A ladder of bounds on the lowest ¹A₁, ³T₂ and ¹T₂ levels of Be₄¹⁴⁺ (regular tetrahedron, R = 0.8 bohr)

Two electrons move in the continuum around fixed nuclei: Be(1), Be(2), Be(3) and Be(4) form a regular tetrahedron of edge R, where R = 0.8. In atomic units Ĥ = h₁ + h₂ + 1/r₁₂, with h = −∇²/2 − 4/r_Be(1) − 4/r_Be(2) − 4/r_Be(3) − 4/r_Be(4). Energies omit the nuclear repulsion, 6·16/0.8 = 120. The point group is Td, with Be(1) at (0.28, 0.28, 0.28), Be(2) at (−0.28, −0.28, 0.28), Be(3) at (0.28, −0.28, −0.28) and Be(4) at (−0.28, 0.28, −0.28). In each of the sectors ¹A₁ (totally symmetric), ³T₂ (transforming like z) and ¹T₂, the levels are E₀ ≤ E₁ ≤ …, with each multiplet counted once. Enclose E₀.

Bounds are rounded outwards (lower ones and ρ down, upper ones up). Percentage gaps come from the printed numbers.

The simplest bound unites the centres. With the hydrogen-like g_A = −∇²/2 − 16/r_A, h = (1/4)g_Be(1) + (1/4)g_Be(2) + (1/4)g_Be(3) + (1/4)g_Be(4), so dropping the repulsion and filling each g's shells gives at least −256 for singlets (1s²) and −160 for triplets (1s 2s). The states of h below −8.7 are counted by the eigenvalues above 1 of its Birman–Schwinger kernel. Expanding that in 1540 Sturmians, with a bound on the rest, shows that eigenvalue number 15 is at most 0.954, so there are only 14: 3×a₁ + 3×t₂ + e. Gaussian orbitals |i⟩ approximate those, and 2×a₁ + t₂ + e more allow for correlation. Bounds on their residuals prove h ≥ Σ eᵢ|i⟩⟨i| − 8.7(1 − P), where P projects on all 21. These are the main ones used below, with their radius about the centre of charge and their e:

orbital | √⟨r²⟩ | e
1a₁ | 0.490 | −26.539
1t₂ | 0.599 | −21.193
2a₁ | 0.916 | −13.216
2t₂ | 0.808 | −13.179
3t₂ | 1.2 | −10.091
3a₁ | 1.1 | −9.102

¹A₁ has 5·6/2 (a₁⊗a₁) + 4·5/2 (t₂⊗t₂) + 2·3/2 (e⊗e) = 28 configurations. ³T₂ has 5·4 (a₁⊗t₂) + 4·3/2 (t₂⊗t₂) + 4·2 (t₂⊗e) = 34 configurations. ¹T₂ has 5·4 (a₁⊗t₂) + 4·5/2 (t₂⊗t₂) + 4·2 (t₂⊗e) = 38 configurations. Without repulsion a configuration has its bare energy, the sum of its e. A state with an electron outside P is only known to lie above −26.539 − 8.7 = −35.239, a ceiling on every bound from these orbitals. Bazley's projection restores part of the repulsion: by Cauchy–Schwarz, 1/r₁₂ is at least the operator that is (Q r₁₂ Q)⁻¹ on a set Q of configurations and 0 elsewhere, so that replacement lowers every level.

Alone in Q, a configuration is lifted by 1/⟨r₁₂⟩, which is less than its true ⟨1/r₁₂⟩, while the others stay at their bare energies. The lowest few are:

sector | configuration | bare | ⟨r₁₂⟩ | bare + 1/⟨r₁₂⟩ | ⟨1/r₁₂⟩
¹A₁ | (1a₁)² | −26.539 − 26.539 = −53.078 | 0.6404 | −51.52 | 1.99
¹A₁ | (1t₂)² | −21.193 − 21.193 = −42.386 | 0.6381 | −40.82 | 2.41
¹A₁ | 1a₁ 2a₁ | −26.539 − 13.216 = −39.755 | 0.9385 | −38.69 | 1.53
¹A₁ | 1a₁ 3a₁ | −26.539 − 9.102 = −35.641 | 1.076 | −34.71 | 1.25
³T₂ | 1a₁ 1t₂ | −26.539 − 21.193 = −47.732 | 0.8253 | −46.52 | 1.36
³T₂ | 1a₁ 2t₂ | −26.539 − 13.179 = −39.718 | 0.8947 | −38.60 | 1.29
³T₂ | 1a₁ 3t₂ | −26.539 − 10.091 = −36.630 | 1.225 | −35.81 | 0.963
³T₂ | 1t₂ 2a₁ | −21.193 − 13.216 = −34.409 | 1.042 | −33.45 | 1.18
¹T₂ | 1a₁ 1t₂ | −26.539 − 21.193 = −47.732 | 0.6115 | −46.10 | 2.18
¹T₂ | (1t₂)² | −21.193 − 21.193 = −42.386 | 0.7150 | −40.99 | 2.00
¹T₂ | 1a₁ 2t₂ | −26.539 − 13.179 = −39.718 | 0.8671 | −38.56 | 1.49
¹T₂ | 1a₁ 3t₂ | −26.539 − 10.091 = −36.630 | 1.218 | −35.81 | 1.06

With Q made of all configurations of the lowest orbitals (17 s in all), each sector's first two levels are bounded as follows:

orbitals | size of Q in ¹A₁ | E₀ ≥ | E₁ ≥ | size of Q in ³T₂ | E₀ ≥ | E₁ ≥ | size of Q in ¹T₂ | E₀ ≥ | E₁ ≥
1 | 1 | −51.517 | −42.386 | 0 | −47.732 | −39.718 | 0 | −47.732 | −42.386
4 | 2 | −51.397 | −40.653 | 1 | −46.521 | −39.718 | 2 | −46.017 | −40.859
5 | 4 | −51.342 | −40.638 | 2 | −46.491 | −39.718 | 3 | −46.014 | −40.850
8 | 6 | −51.336 | −40.558 | 5 | −46.477 | −38.588 | 7 | −45.983 | −40.792
14 | 13 | −51.313 | −40.485 | 15 | −46.450 | −38.572 | 18 | −45.924 | −40.736
18 | 21 | −51.277 | −40.422 | 26 | −46.436 | −38.517 | 30 | −45.903 | −40.699
21 | 28 | −51.267 | −40.358 | 34 | −46.429 | −38.513 | 38 | −45.878 | −40.658

For a normalized ψ of K symmetrized correlated Gaussians, λ = ⟨Ĥ⟩ is an upper bound and r = (Ĥ − λ)ψ is the residual. If λ < ρ ≤ E₁, then (Ĥ − E₀)(Ĥ − ρ) ≥ 0, which gives Temple's E₀ ≥ λ − ‖r‖²/(ρ − λ). Even with half its kinetic energy, h is certified to stay above −36. So with T the electrons' kinetic energy and any s > 0, Ĥ + c ≥ (T + s)/2 for c = 72 + s/2. Dividing the product by Ĥ + c discounts the residual's short wavelengths, and gives the weighted bound E₀ ≥ λ − μ(ρ + c)/(ρ − λ) for a certified μ ≥ 2⟨r|(T + s)⁻¹|r⟩. Both norms are rounded up far enough to cover the rounding of λ.

¹A₁ has ρ = −40.36, s = 10 and c = 77:

K | λ | ‖r‖² | μ | Temple's bound | weighted bound | seconds
1 | −50.357 | 132 | 1.64 | −63.6 | −56.368 | 0.3
2 | −50.959 | 102 | 0.469 | −60.59 | −52.581 | 0.4
4 | −51.104 | 65.6 | 0.153 | −57.21 | −51.626 | 0.9
8 | −51.153 | 33.3 | 0.0361 | −54.24 | −51.276 | 1.9
16 | −51.1661 | 17.1 | 0.00452 | −52.75 | −51.1815 | 6.4
32 | −51.16769 | 6.38 | 0.000364 | −51.759 | −51.16893 | 20
64 | −51.167809 | 2.49 | 3.08×10⁻⁵ | −51.399 | −51.167914 | 72

In the last row ρ − λ = 10.807809, so the weighted bound subtracts 3.08×10⁻⁵·36.64/10.807809 ≤ 0.000105.

³T₂ has ρ = −38.52, s = 10 and c = 77:

K | λ | ‖r‖² | μ | Temple's bound | weighted bound | seconds
2 | −46.053 | 145 | 0.713 | −65.4 | −49.696 | 0.2
4 | −46.296 | 68.8 | 0.172 | −55.15 | −47.148 | 0.5
8 | −46.368 | 43.1 | 0.0472 | −51.86 | −46.600 | 1.3
16 | −46.3851 | 30.0 | 0.0107 | −50.20 | −46.4375 | 2.6
32 | −46.38889 | 12.5 | 0.00134 | −47.98 | −46.39545 | 8.6
64 | −46.38932 | 4.71 | 0.000219 | −46.988 | −46.39040 | 26
128 | −46.389395 | 1.56 | 2.53×10⁻⁵ | −46.588 | −46.389519 | 96

In the last row ρ − λ = 7.869395, so the weighted bound subtracts 2.53×10⁻⁵·38.48/7.869395 ≤ 0.000124.

¹T₂ has ρ = −40.66, s = 10 and c = 77:

K | λ | ‖r‖² | μ | Temple's bound | weighted bound | seconds
2 | −45.060 | 144 | 1.06 | −77.8 | −53.815 | 0.2
4 | −45.500 | 98.6 | 0.396 | −65.9 | −48.474 | 0.4
8 | −45.635 | 58.7 | 0.132 | −57.5 | −46.600 | 1.0
16 | −45.686 | 33.4 | 0.0251 | −52.34 | −45.868 | 3.0
32 | −45.6952 | 13.8 | 0.00367 | −48.44 | −45.7217 | 8.3
64 | −45.69645 | 6.14 | 0.000451 | −46.92 | −45.69971 | 27
128 | −45.696603 | 2.30 | 5.29×10⁻⁵ | −46.154 | −45.696985 | 96

In the last row ρ − λ = 5.036603, so the weighted bound subtracts 5.29×10⁻⁵·36.34/5.036603 ≤ 0.000382.

Here are the lower bounds together. In brackets is each one's gap to the best upper bound, relative to the ionization energy (the ion's ground energy, from a separate trial function, less this level's upper bound: −26.538 + 51.167 = 24.629 for ¹A₁, −26.538 + 46.389 = 19.851 for ³T₂, −26.538 + 45.696 = 19.158 for ¹T₂).

method | ¹A₁ | ³T₂ | ¹T₂
united centres | −256 (832%) | −160 (572%) | −256 (1098%)
bare | −53.078 (7.8%) | −47.732 (6.8%) | −47.732 (11%)
Bazley, one configuration | −51.517 (1.4%) | −46.521 (0.66%) | −46.097 (2.1%)
Bazley, 21 orbitals | −51.267 (0.40%) | −46.429 (0.20%) | −45.878 (0.95%)
Temple | −51.399 (0.94%) | −46.588 (1.0%) | −46.154 (2.4%)
weighted | −51.167914 (0.00043%) | −46.389519 (0.00062%) | −45.696985 (0.0020%)
E₀ ∈ | [−51.167914, −51.167809] | [−46.389519, −46.389395] | [−45.696985, −45.696603]

³T₂ − ¹A₁ is in [4.778290, 4.778519], and the first row whose bound on ³T₂ proves that order is "bare". ¹T₂ − ¹A₁ is in [5.470824, 5.471311], and the first row whose bound on ¹T₂ proves that order is "bare". Adding 120 for the centres puts ¹A₁ above 68.832, at least 84.832 above separated ground-state Be³⁺ + Be³⁺ + Be⁴⁺ + Be⁴⁺ (−8 − 8 = −16). Adding 120 for the centres puts ³T₂ above 73.610, at least 89.610 above separated ground-state Be³⁺ + Be³⁺ + Be⁴⁺ + Be⁴⁺. The lowest triplet is ³T₂, as the same methods give ³T₁ ≥ −41.148, ³A₁ ≥ −38.633, ³E ≥ −37.415 and at least −35.239 in every other sector. The last trial functions have these means, which are not bounds (Σ runs over the electrons, and equivalent centres are averaged):

state | kinetic energy | r₁₂ | 1/r₁₂ | Σ1/r_Be(1)
¹A₁ | 13.036 | 0.678 | 1.833 | 4.127
³T₂ | 18.485 | 0.841 | 1.326 | 4.138
¹T₂ | 18.256 | 0.676 | 1.902 | 4.116